Bound states of a network with 14 attractive vertices and one lead

The wires are AB, CG, DE, DF, HI, JL, KN, LM of length 1; AC, BE, CD, DG, FH, HJ, JK of length 2. A half-infinite lead starts at J. A continuous ψ has the energy ∫ψ′² + Σαψ(vertex)², with α = −3/2 at E, F, H, J, K and N; α = −1 at B, C, D, I and L; α = −1/2 at A, G and M. Count the levels λ = −κ² below the continuum, and bound them.

Bounds on λ and κ are rounded outwards (lower ones down, upper ones up), and for the supersolution κ coth κℓ is rounded down and κ/sinh κℓ up. Percentages and factors come from the printed bounds, and are rounded up.

For given vertex values, named after the vertices, the least energy is approached with ψ linear on the wires and nearly constant on the leads:

A² + B²/2 + C² + 2D² + G² + H²/2 + J²/2 + L² + M²/2 − N²/2 − 2AB − AC − BE − CD − 2CG − 2DE − 2DF − DG − FH − 2HI − HJ − JK − 2JL − 2KN − 2LM
= (1/2)(M − 2L)² − (L + J)² − (1/2)(N + 2K)² + 2(K − J/4)² + (11/8)(J − 4H/11)² + (A − B − C/2)² − (1/2)(B + C + E)² + (1/2)(E + C − 2D)² + (3/4)(C + 2D/3 − 4G/3)² − (1/3)(G − D/2)² − (1/4)(D + 4F)² + 4(F − H/8)² + (45/176)(H − 176I/45)² − (176/45)I².

With six negative squares, there are exactly six negative levels.

Cutting every wire at its midpoint lowers all levels, and forcing ψ = 0 at a vertex's neighbours raises the lowest. Either way, each attractive vertex is left at the centre of a star, whose κ solves one equation.

vertex | cut star | pinned star
A, G | κ[tanh(κ/2) + tanh(κ)] = 1/2, κ ≤ 0.602 | unbound: Σ1/ℓ = 3/2 ≥ 1/2
B | κ[tanh(κ/2) + tanh(κ)] = 1, κ ≤ 0.888 | unbound: Σ1/ℓ = 3/2 ≥ 1
C | κ[tanh(κ/2) + 2 tanh(κ)] = 1, κ ≤ 0.67 | unbound: Σ1/ℓ = 2 ≥ 1
D | κ[2 tanh(κ/2) + 2 tanh(κ)] = 1, κ ≤ 0.602 | unbound: Σ1/ℓ = 3 ≥ 1
E, F, K | κ[tanh(κ/2) + tanh(κ)] = 3/2, κ ≤ 1.133 | unbound: Σ1/ℓ = 3/2 ≥ 3/2
H | κ[tanh(κ/2) + 2 tanh(κ)] = 3/2, κ ≤ 0.845 | unbound: Σ1/ℓ = 2 ≥ 3/2
I | κ[tanh(κ/2)] = 1, κ ≤ 1.544 | unbound: Σ1/ℓ = 1 ≥ 1
J | κ[1 + tanh(κ/2) + 2 tanh(κ)] = 3/2, κ ≤ 0.623 | unbound: Σ1/ℓ = 2 ≥ 3/2
L | κ[2 tanh(κ/2)] = 1, κ ≤ 1.044 | unbound: Σ1/ℓ = 2 ≥ 1
M | κ[tanh(κ/2)] = 1/2, κ ≤ 1.044 | unbound: Σ1/ℓ = 1 ≥ 1/2
N | κ[tanh(κ/2)] = 3/2, κ ≤ 1.981 | κ[coth(κ)] = 3/2, κ ≥ 1.28

So −3.93 ≤ λ₁ ≤ −1.63.

For given vertex values, the least energy plus κ²∫ψ² is a quadratic form. Its matrix Q has the diagonal α + κ×(leads) + Σκ coth κℓ and the off-diagonals −κ/sinh κℓ. At κ = 1.61, (κ coth κℓ, κ/sinh κℓ) is (1.744, 0.671) for ℓ = 1; (1.615, 0.129) for ℓ = 2. Rounded down and applied to (1, 1, 1, 1, 1, 1, 1, 1, 1, 1, 20, 1, 1, 55), Q gives

A: 2.859×1 − 0.671×1 − 0.129×1 = 2.059
B: 2.359×1 − 0.671×1 − 0.129×1 = 1.559
C: 3.974×1 − 0.129×(1 + 1) − 0.671×1 = 3.045
D: 5.718×1 − 0.129×(1 + 1) − 0.671×(1 + 1) = 4.118
E: 1.859×1 − 0.129×1 − 0.671×1 = 1.059
F: 1.859×1 − 0.671×1 − 0.129×1 = 1.059
G: 2.859×1 − 0.671×1 − 0.129×1 = 2.059
H: 3.474×1 − 0.129×(1 + 1) − 0.671×1 = 2.545
I: 0.744×1 − 0.671×1 = 0.073
J: 5.084×1 − 0.129×(1 + 20) − 0.671×1 = 1.704
K: 1.859×20 − 0.129×1 − 0.671×55 = 0.146
L: 2.488×1 − 0.671×(1 + 1) = 1.146
M: 1.244×1 − 0.671×1 = 0.573
N: 0.244×55 − 0.671×20 = 0

Such a positive vector with no negative row (a supersolution) makes Q positive semidefinite, so λ₁ ≥ −2.5921. In general Q has one negative pivot for each level below −κ². Take the pivots from A to N.

At κ = 1.609 they are 2.86, 2.20, 3.97, 5.71, 1.77, 1.78, 2.74, 3.46, 0.613, 5.07, 1.85, 2.40, 1.06, 0.00054, and at 1.608 the negative one is N's −0.00072, so −2.5889 ≤ λ₁ ≤ −2.5856.
At κ = 1.072 they are 1.96, 1.11, 2.52, 3.89, 0.721, 0.737, 1.63, 1.97, 0.0060, 1.19, 0.904, 1.10, 0.226, −1.00, and at 1.071 the negative ones are M's −0.75 and N's −0.65, so −1.1492 ≤ λ₂ ≤ −1.1470.
At κ = 0.844 they are 1.63, 0.644, 1.92, 3.21, 0.209, 0.081, −0.436, 4.50, 0.051, 2.27, 0.585, 1.08, −0.0088, 1.22, and at 0.843 the negative ones are G's −0.61, M's −0.040 and N's −0.84, so −0.7124 ≤ λ₃ ≤ −0.7106.
At κ = 0.833 they are 1.62, 0.622, 1.89, 3.18, 0.179, 0.00039, −395, 2.15, −0.149, 2.42, 0.572, 1.09, −0.012, 0.222, and at 0.832 the negative ones are F's −0.0081, I's −0.16, M's −0.015 and N's −0.071, so −0.6939 ≤ λ₄ ≤ −0.6922.
At κ = 0.551 they are 1.29, 0.084, 0.241, 1.87, −17.5, −0.016, 0.843, 9.64, 0.0053, 1.20, 0.146, −0.287, 3.75, −4.08, and at 0.55 the negative ones are E's −21, F's −0.018, I's −0.0064, M's −1.3 and N's −4.0, so −0.3037 ≤ λ₅ ≤ −0.3025.
At κ = 0.244 they are 1.06, −0.367, 1.43, 1.96, 0.125, −1.73, 0.0015, −0.656, 1.51, 0.847, −0.214, 1.36, −0.202, 16.9, and at 0.243 the negative ones are B's −0.37, F's −1.7, G's −0.00073, I's −0.27, K's −0.22 and M's −0.20, so −0.05954 ≤ λ₆ ≤ −0.05904.

Against those upper bounds, κ² of the deepest cut stars overstates the binding energies by at most 52%, a factor of 2.1, 81%, 86%, a factor of 4.3 and a factor of 19, and the supersolution, with κ set just above the numerical ground state's, overstates the first by at most 0.26%.

With R the inverse of the zero-energy form's matrix, changing one α by −1/Rᵥᵥ makes that form singular, and a level passes through zero.

vertex | α | Rᵥᵥ | the count becomes
A | −1/2 | 0 | 6 for every α
B | −1 | 0 | 6 for every α
C | −1 | −4 | 5 for α ≥ −3/4
D | −1 | 0 | 6 for every α
E | −3/2 | −2 | 5 for α ≥ −1
F | −3/2 | 1/4 | 7 for α < −11/2
G | −1/2 | −3 | 5 for α ≥ −1/6 ≈ −0.167
H | −3/2 | 0 | 6 for every α
I | −1 | −45/176 | 5 for α ≥ 131/45 ≈ 2.91
J | −3/2 | 8/11 | 7 for α < −23/8 ≈ −2.88
K | −3/2 | 6/11 | 7 for α < −10/3
L | −1 | −3/11 | 5 for α ≥ 8/3
M | −1/2 | 10/11 | 7 for α < −8/5
N | −3/2 | 2/11 | 7 for α < −7